Temple and Schur bounds for Cr₄ as a square

All 4 sites are Cr³⁺ (s = 3/2). H = Σ J Sᵢ·Sⱼ over 4 bonds (model values, cm⁻¹):
J = 5 on 1–2
J = 4 on 1–4, 2–3, 3–4
Bound E(S), the lowest energy of total spin S, and find the ground state's spin.

Bounds are rounded outwards (lower ones down, upper ones up), and the terms of Schur's sum are rounded up. Errors and differences come from the printed numbers.

With S(…) summing spins, H is H₀ = 4 S(1,3)·S(2,4) plus V = S₁·S₂. If S(1,3) and S(2,4) have spins a and b, H₀ has Kambe's levels ε = −2 a(a+1) − 2 b(b+1) + 2 S(S+1). Also S₁·S₂ ≥ −(3/2)×(3/2 + 1) = −3.75.

By Weyl, a sector's nth level is at least its nth ε − 3.75; ρ is this bound for n = 2. Its first Kambe state has ⟨H⟩ = η ≥ E, where each bond of V adds J × projection factors × the dot product of the groups it joins. V's squared elements w to other states follow from 6j symbols, and only nonzero ones are listed. Temple gives E ≥ η − Σw/(ρ − η) if η < ρ. The Schur complement gives E ≥ L if L < ρ and Σ w/(ε − 3.75 − L) ≤ η − L.

S = 0, 4 multiplets: (a, b) = (3, 3) at ε = −48, (2, 2) at −24, (1, 1) at −8, (0, 0) at 0.
  η = −48 + 1×(1/2)×(1/2)×(−12) = −51, and ρ = −27.75.
  To (2, 2) at −24: w = 63/80 = 0.7875
  Temple: E ≥ −51 − 0.7875/23.25 ≥ −51.0339.
  Schur: L = −51.0339 works, as 0.7875/23.2839 ≤ 0.03383 ≤ 0.0339.

S = 1, 9 multiplets: (a, b) = (3, 3) at ε = −44, (2, 3) at −32, (3, 2) at −32, (2, 2) at −20, …
  η = −44 + 1×(1/2)×(1/2)×(−11) = −46.75, and ρ = −35.75.
  To (2, 3) at −32: w = 1/4 = 0.25
  To (3, 2) at −32: w = 1/4 = 0.25
  To (2, 2) at −20: w = 7/10 = 0.7
  Temple: E ≥ −46.75 − 1.2/11 ≥ −46.8591.
  Schur: L = −46.8255 works, as 0.25/11.0755 + 0.25/11.0755 + 0.7/23.0755 ≤ 0.02258 + 0.02258 + 0.03034 = 0.0755 ≤ 0.0755.

Diagonalization certifies −51.030914 ≤ E(0) ≤ −51.030913. Errors from that upper end, relative to η − E ≈ −51 + 51.030913 = 0.030913, with Schur and Ritz keeping the lowest Kambe states exactly:
  Weyl: ≥ −51.75 (2326%)
  Temple: ≥ −51.0339 (9.7%)
  1 state: ≥ −51.0339 (9.7%), ≤ −51 (100%)
  2 states: ≥ −51.030919 (0.019%), ≤ −51.030845 (0.22%)
  3 states: ≥ −51.030914 (<0.01%), ≤ −51.030913 (<0.01%)
Second-order perturbation theory, −51 − 0.7875/24 ≈ −51.0328, is too low by 6.1% of η − E.

For other spins Weyl gives E(2) ≥ −39.75 from (3, 3), E(3) ≥ −27.75 from (3, 3), E(4) ≥ −11.75 from (3, 3), and no less for the rest. So S = 0 is lowest, by between −46.8255 + 51.030913 = 4.205413 and −46.75 + 51.030914 = 4.280914 cm⁻¹.